A Schur complement for Rydberg atoms with blockade on two triangles that share a side

The bonds ⟨ij⟩ are 1–2, 1–3, 2–3, 2–4, 3–4. Each atom is 0 or 1 (excited, at energy δ), and bonded atoms are never both excited. Each allowed flip has amplitude −g. Enclose the lowest eigenvalue E₀ for
  (a) g = 2; δ = −3 on sites 1, 4 and 2 elsewhere
  (b) g = 3; δ = 2

Bounds, including intermediate ones, are rounded outwards (lower ones down, upper ones up). Percentages come from the rounded numbers as printed.

(a) No off-diagonal element is positive, so by Perron–Frobenius some ground state is nonnegative and has every symmetry. Up to the site permutations (1 4) and (2 3), the amplitudes (with their weights) are ψ₁ on 0000 (1), ψ₂ on 1000 (2), ψ₃ on 0100 (2), ψ₄ on 1001 (1). The weight w counts the configurations that share an amplitude. H is symmetric for the squared norm Σ wψ², and ⟨H⟩ = Σ wψ(Hψ)/Σ wψ². On the amplitudes, H acts as
  (Hψ)₁ = −4ψ₂ − 4ψ₃
  (Hψ)₂ = −2ψ₁ − 3ψ₂ − 2ψ₄
  (Hψ)₃ = −2ψ₁ + 2ψ₃
  (Hψ)₄ = −4ψ₂ − 6ψ₄

Single out ψ₄, which has the lowest diagonal entry. Call its index a, and write Hₐₖ for the coefficient of ψₖ in (Hψ)ₐ. The block Q of the other amplitudes has no positive off-diagonal element. So for any positive vector u, it exceeds the diagonal matrix of the ratios dₖ = (Qu)ₖ/uₖ by a sum of squares. Eliminating those amplitudes then proves H ≥ E, if E is below every dₖ and Σₖ HₐₖHₖₐ/(dₖ − E) ≤ Hₐₐ − E. With u = (1, …, 1) the ratios are −8, −5, 0, and E = −8.38 passes:
  8/(−5 + 8.38) ≤ 2.3669 ≤ −6 + 8.38 = 2.38.

With u = (4, 6, 1) the ratios are −7, −13/3, −6, and E = −8.12 passes:
  8/(−13/3 + 8.12) ≤ 2.1127 ≤ −6 + 8.12 = 2.12.

For an upper bound, ψ = (5, 9, 1, 17) has Hψ = (−40, −71, −8, −138) and ⟨H⟩ = (−200 − 1278 − 16 − 2346)/(25 + 162 + 2 + 289) = −1920/239 ≤ −8.0334. Second-order perturbation theory, Hₐₐ − Σₖ HₐₖHₖₐ/(Hₖₖ − Hₐₐ), gives −6 − 8/3 ≈ −8.667, provably too low.

Hence −8.12 ≤ E₀ ≤ −8.0334, a gap of 4.3% of the trial energy's depth below the best unsymmetrized configuration (at −6). Numerically (uncertified) E₀ ≈ −8.0355, so the lower bound has 98% of the slack.

(b) Now
  (Hψ)₁ = −6ψ₂ − 6ψ₃
  (Hψ)₂ = −3ψ₁ + 2ψ₂ − 3ψ₄
  (Hψ)₃ = −3ψ₁ + 2ψ₃
  (Hψ)₄ = −6ψ₂ + 4ψ₄

Single out ψ₁. With u = (1, …, 1) the ratios are −1, 2, −2, and E = −5.93 passes:
  18/(−1 + 5.93) + 18/(2 + 5.93) ≤ 5.9210 ≤ 5.93.

With u = (3, 2, 2) the ratios are 0, 2, −5, and E = −5.6 passes:
  18/(0 + 5.6) + 18/(2 + 5.6) ≤ 5.5828 ≤ 5.6.

For an upper bound, ψ = (15, 8, 6, 5) has Hψ = (−84, −44, −33, −28) and ⟨H⟩ = (−1260 − 704 − 396 − 140)/(225 + 128 + 72 + 25) = −50/9 ≤ −5.5555. Second-order perturbation theory gives −9 − 9 = −18, provably too low.

Hence −5.6 ≤ E₀ ≤ −5.5555, a gap of 0.80% of the trial energy's depth below the best unsymmetrized configuration (at 0). Numerically E₀ ≈ −5.5557, so the lower bound has over 99% of the slack.